The spinless Salpeter equation for a particle of mass 5 in a potential that changes its power

In the continuum in three dimensions (ħ = c = 1), H = √(p² + 25) + V(r), with V = 4(1 + r²)^(1/4). Bound the lowest level E for ℓ = 0, 1 and 3. Gaps are relative to the kinetic energy, without the rest mass.

Bounds are rounded outwards (lower ones down, upper ones up). Gaps and other percentages come from the printed numbers.

Two local substitutes for the root give lower bounds. One is Herbst's inequality, which in the sector ℓ is |p| ≥ C/r with C = 2Γ(ℓ/2 + 1)²/Γ(ℓ/2 + ½)². It's applied after √(p² + 25) ≥ s|p| + 5√(1 − s²) for any s in [0, 1]. The other uses that the square root is operator monotone: for any φ(r), 25 + p² ≥ M = 25 + φ′ + (2ℓ + 2)φ/r − φ², so H ≥ V + √M if M ≥ 0. From above, the root lies below each tangent (25 + p² + μ²)/(2μ), which gives a Schrödinger operator, and Ritz's method can take it exactly in momentum space. All bounds are proved in interval arithmetic. Brackets show the gap to the best bound on the other side.

For ℓ = 0, where the kinetic energy is about 0.378 (uncertified):
- With C = 2/π and s = 0.27, V + 0.27C/r ≥ 4.5702, with its minimum at r ≈ 0.46, and the mass adds about 4.8143, so E ≥ 9.384 (114%).
- φ = 11.8r/(4 + r²) gives M = 25 + 35.4/(4 + r²) − 162.84r²/(4 + r²)² and E ≥ 9.797 (5.2%), tightest at r ≈ 0.74.
- φ = 5r/(4 + r²) + 3.35r/√(4 + r²) gives M = 25 + 10.05/√(4 + r²) + 15/(4 + r²) − 11.2225r²/(4 + r²) − 36.85r²/(4 + r²)^(3/2) − 35r²/(4 + r²)² and E ≥ 9.8116 (1.3%), tightest at r ≈ 0 and 0.98.
- The best φ solves a Klein–Gordon problem: a validated node count shows 25 + p² ≥ max(9.8158 − V, 0)², so E ≥ 9.81580 (0.19%).
- The nonrelativistic tangent μ = 5 adds 5 to the level of p²/10 + V, at most 4.838827, so E ≤ 9.83883 (6.1%).
- The tangent μ = 5.38 adds about 5.013420 to the level of p²/10.76 + V, at most 4.811728, so E ≤ 9.82515 (2.5%).
- The radial function e^(−2.1r) has ⟨V⟩ ≈ 4.483877 and ⟨p²⟩ = 4.41, so Jensen's inequality would put its kinetic term below 5.423099. Its momentum density, ∝ p²/(p² + 4.41)⁴, gives about 5.395330, so E ≤ 9.87921 (17%).
- Polynomials of 4, 6 and 8 terms times e^(−6r) give E ≤ 9.8216213, 9.8165227 and 9.8165181 (1.8 s).
So 9.81580 ≤ E ≤ 9.8165181, a gap of 0.19%. The last Ritz step gained 0.64% of that.

For ℓ = 1, where the kinetic energy is about 0.583 (uncertified):
- With C = π/2 and s = 0.39, V + 0.39C/r ≥ 5.2889, with its minimum at r ≈ 0.75, and the mass adds about 4.60407, so E ≥ 9.892 (69%).
- φ = 12r/(4 + r²) gives M = 25 + 60/(4 + r²) − 168r²/(4 + r²)² and E ≥ 10.259 (5.9%), tightest at r ≈ 0.96.
- φ = 2.9r/(4 + r²) + 2.354r e^(−0.2r) gives M = 25 + 11.77e^(−0.2r) − 0.4708r e^(−0.2r) − 5.541316r²e^(−0.4r) + 14.5/(4 + r²) − 13.6532r²e^(−0.2r)/(4 + r²) − 14.21r²/(4 + r²)² and E ≥ 10.2912 (0.35%), tightest at r ≈ 0.81 and 1.4.
- The best φ gives E ≥ 10.29237 (0.14%).
- The nonrelativistic tangent μ = 5 adds 5 to the level of p²/10 + V, at most 5.336786, so E ≤ 10.33679 (7.6%).
- The tangent μ = 5.58 adds about 5.030143 to the level of p²/11.16 + V, at most 5.274944, so E ≤ 10.30509 (2.2%).
- The radial function r e^(−2.6r) has ⟨V⟩ ≈ 4.739466 and ⟨p²⟩ = 6.76, so Jensen's inequality would put its kinetic term below 5.635602. Its momentum density, ∝ p⁴/(p² + 6.76)⁶, gives about 5.606009, so E ≤ 10.34548 (9.1%).
- Polynomials of 4, 6 and 8 terms times r e^(−5r) give E ≤ 10.2937378, 10.2932221 and 10.2932145 (1.5 s).
So 10.29237 ≤ E ≤ 10.2932145, a gap of 0.14%. The last Ritz step gained 0.90% of that.

For ℓ = 3, where the kinetic energy is about 0.914 (uncertified):
- With C = 9π/8 and s = 0.51, V + 0.51C/r ≥ 6.5012, with its minimum at r ≈ 1.2, and the mass adds about 4.3009, so E ≥ 10.802 (36%).
- φ = 13r/(4 + r²) gives M = 25 + 117/(4 + r²) − 195r²/(4 + r²)² and E ≥ 11.066 (6.6%), tightest at r ≈ 1.4.
- φ = 2.2r/(4 + r²) + 2.4817r e^(−0.2r) gives M = 25 + 22.3353e^(−0.2r) − 0.49634r e^(−0.2r) − 6.15883489r²e^(−0.4r) + 19.8/(4 + r²) − 10.91948r²e^(−0.2r)/(4 + r²) − 9.24r²/(4 + r²)² and E ≥ 11.1249 (0.17%), tightest at r ≈ 0.90 and 1.7.
- The best φ gives E ≥ 11.12565 (0.091%).
- The nonrelativistic tangent μ = 5 adds 5 to the level of p²/10 + V, at most 6.216493, so E ≤ 11.21650 (9.9%).
- The tangent μ = 5.91 adds about 5.070059 to the level of p²/11.82 + V, at most 6.071735, so E ≤ 11.14180 (1.8%).
- The radial function r³ e^(−3.2r) has ⟨V⟩ ≈ 5.256046 and ⟨p²⟩ = 10.24, so Jensen's inequality would put its kinetic term below 5.936329. Its momentum density, ∝ p⁸/(p² + 10.24)¹⁰, gives about 5.906917, so E ≤ 11.16297 (4.1%).
- Polynomials of 4, 6 and 8 terms times r³ e^(−6r) give E ≤ 11.1281845, 11.1264892 and 11.1264795 (1.9 s).
So 11.12565 ≤ E ≤ 11.1264795, a gap of 0.091%. The last Ritz step gained 1.2% of that.

The step from ℓ = 0 to ℓ = 1 is therefore between 0.4758 and 0.4775.